Two-sided bounds for a Dirac particle in the exponential well

In the continuum in two dimensions (ħ = c = 1, unit mass), the radial Dirac equations are G′ + κG/r = (1 + E − V)F and F′ − κF/r = (1 − E + V)G, with V = −e^(−0.2r). Bound the lowest level above −1 for κ = −1/2, κ = −3/2 and κ = 1/2. Errors are relative to the binding energy 1 − E.

Bounds are rounded outwards (lower ones down, upper ones up). Errors come from the printed numbers.

Eliminating F shows that Q = ∫[(G′ + κG/r)²/(1 + E − V) + (1 − E + V)G²] dr vanishes on an eigenfunction. Its denominator is positive for E > −1, as V ≤ 0. Completing the square with any guess y(r) for −F/G gives Q ≥ ∫(1 + y²)(L − E)G² dr, where L = V + (1 − y² + y′ − 2κy/r)/(1 + y²). So E ≥ inf L. Since Q falls as E rises, any G with Q < 0 at a trial energy under 1 puts a level below it (Talman's minimax). Averages are taken in G². From a simple start, and with coefficients from convex optimization, each step adds the term that does best and can be rounded and proved in interval arithmetic, with near ties going to the shorter formula. A few of the others, picked by rank, are compared with it, using unrounded and uncertified optima. The tables give L at a few radii, the lower bound's error, and the time to round and prove it. Errors are measured from the middle of a validated node count's interval.

Take κ = −1/2.
1. With y = 0.2, L = V + (0.96 + 0.2/r)/1.04 ≥ 0.295, tightest at r ≈ 1.1.
2. Adding r e^(−0.2r) removes 93% of the error. That gain would be 99% as large with e^(−0.5r) and 44% with 1/(0.5 + r). With y = 0.004 + 0.184r e^(−0.2r), y′ + y/r = 0.004/r + 0.0368(10 − r)e^(−0.2r) and L ≥ 0.3989, tightest at r ≈ 2.0.
3. Adding r/(5 + r) removes 68% of the error. That gain would be 80% as large with e^(−0.2r) and 2.7% with e^(−5r). With y = 0.009 + 0.051r e^(−0.2r) + 0.642r/(5 + r), y′ + y/r = 0.009/r + 0.0102(10 − r)e^(−0.2r) + 0.642(10 + r)/(5 + r)² and L ≥ 0.4046, tightest at r ≈ 0.53, 2.3 and ∞.
4. Adding r e^(−2r) removes 41% of the error. That gain would be 72% as large with r/√(0.25 + r²) and 25% with r/(1 + r). The constant drops out. With y = 0.055r e^(−0.2r) + 0.65r/(5 + r) + 0.024r e^(−2r), y′ + y/r = 0.011(10 − r)e^(−0.2r) + 0.65(10 + r)/(5 + r)² + 0.048(1 − r)e^(−2r) and L ≥ 0.4057, tightest at r ≈ 0.66 and 2.5.
A node count gives 0.407268 < E < 0.407269.
step | L(0.2) | L(0.77) | L(1.7) | L(2.9) | L(5) | error | time
1 | 0.924 | 0.316 | 0.324 | 0.429 | 0.594 | 19% | 10 ms
2 | 0.4020 | 0.4035 | 0.3995 | 0.4074 | 0.4835 | 1.4% | 70 ms
3 | 0.4179 | 0.4055 | 0.4056 | 0.4057 | 0.4267 | 0.45% | 0.2 s
4 | 0.4101 | 0.4059 | 0.4067 | 0.4062 | 0.4243 | 0.26% | 0.2 s
G = √r e^(−0.51r) has ⟨V⟩ = −2601/3721 ≈ −0.69901 and ⟨0.51²/(1.425 − V)⟩ ≈ 0.12325, whose sum is below −0.575, so E ≤ 0.425 (3.0%). G = √r e^(−0.881√(r² + 6.25)) has ⟨V⟩ ≈ −0.7142772 and ⟨(0.881r/√(6.25 + r²))²/(1.40739 − V)⟩ ≈ 0.1216635, whose sum is below −0.59261, so E ≤ 0.40739 (0.020%). The Schrödinger equation gives about 0.40853, rest mass included, which these bounds exclude even without the node count.

Take κ = −3/2.
1. With y = 0.3, L = V + (0.91 + 0.9/r)/1.09 ≥ 0.557, tightest at r ≈ 2.6.
2. Adding r e^(−0.1r) removes 98% of the error. That gain would be 97% as large with r/√(25 + r²). With y = 0.034 + 0.1099r e^(−0.1r), y′ + 3y/r = 0.102/r + 0.01099(40 − r)e^(−0.1r) and L ≥ 0.6177, tightest at r ≈ 1.8 and 4.6.
3. Adding r/(5 + r) removes 75% of the error. That gain would be 83% as large with r/(4 + r²). With y = 0.013 + 0.04r e^(−0.1r) + 0.4684r/(5 + r), y′ + 3y/r = 0.039/r + 0.004(40 − r)e^(−0.1r) + 0.4684(20 + 3r)/(5 + r)² and L ≥ 0.61887, tightest at r ≈ 1.7 and 4.3.
A node count gives 0.6192546 < E < 0.6192547.
step | L(0.8) | L(1.8) | L(3) | L(4.6) | L(7) | error | time
1 | 1.015 | 0.596 | 0.561 | 0.616 | 0.706 | 16% | 10 ms
2 | 0.6400 | 0.6177 | 0.6186 | 0.6178 | 0.6243 | 0.41% | 0.1 s
3 | 0.62481 | 0.61890 | 0.61907 | 0.61890 | 0.62025 | 0.10% | 0.2 s
G = r^(3/2) e^(−0.6r) has ⟨V⟩ = −1296/2401 ≈ −0.539775 and ⟨0.6²/(1.6273 − V)⟩ ≈ 0.167026, whose sum is below −0.3727, so E ≤ 0.6273 (2.1%). G = r^(3/2) e^(−0.857√(r² + 9)) has ⟨V⟩ ≈ −0.54988997 and ⟨(0.857r/√(9 + r²))²/(1.619302 − V)⟩ ≈ 0.16919139, whose sum is below −0.380698, so E ≤ 0.619302 (0.012%).

Take κ = 1/2.
1. With y = −0.78/r + 0.2, y′ − y/r = 1.56/r² − 0.2/r and L ≥ 0.534, tightest at r ≈ 2.3.
2. Adding r e^(−0.1r) removes 98% of the error. That gain would be 99% as large with r/√(25 + r²). With y = −0.769/r − 0.013 + 0.1133r e^(−0.1r), y′ − y/r = 1.538/r² + 0.013/r − 0.01133r e^(−0.1r) and L ≥ 0.5996, tightest at r ≈ 1.6 and 4.3.
3. Adding 1/(5 + r) removes 61% of the error. That gain would be 81% as large with e^(−2r). With y = −0.769/r + 0.45 + 0.0403r e^(−0.1r) − 2.4128/(5 + r), y′ − y/r = 1.538/r² − 0.45/r − 0.00403r e^(−0.1r) + 2.4128(5 + 2r)/(r(5 + r)²) and L ≥ 0.60054, tightest at r ≈ 1.2 and 3.4.
A node count gives 0.601133 < E < 0.601134.
step | L(0.5) | L(1.6) | L(2.8) | L(4.4) | L(7) | error | time
1 | 0.846 | 0.569 | 0.543 | 0.619 | 0.741 | 17% | 70 ms
2 | 0.6165 | 0.5998 | 0.6007 | 0.5997 | 0.6109 | 0.38% | 0.1 s
3 | 0.60300 | 0.60078 | 0.60071 | 0.60109 | 0.60748 | 0.15% | 0.3 s
G = r^(3/2) e^(−0.62r) has ⟨V⟩ = −923521/1679616 ≈ −0.549841 and ⟨(2/r − 0.62)²/(1.6088 − V)⟩ ≈ 0.158567, whose sum is below −0.3912, so E ≤ 0.6088 (1.9%). G = r^(3/2) e^(−0.894√(r² + 9)) has ⟨V⟩ ≈ −0.5590083 and ⟨(2/r − 0.894r/√(9 + r²))²/(1.60131 − V)⟩ ≈ 0.1603144, whose sum is below −0.39869, so E ≤ 0.60131 (0.044%).

Without the node counts, the best bounds above put E(−3/2) − E(−1/2) between 0.2114 and 0.2137, and E(1/2) − E(−3/2) between −0.0188 and −0.0175, which fixes the sign of this spin–orbit splitting.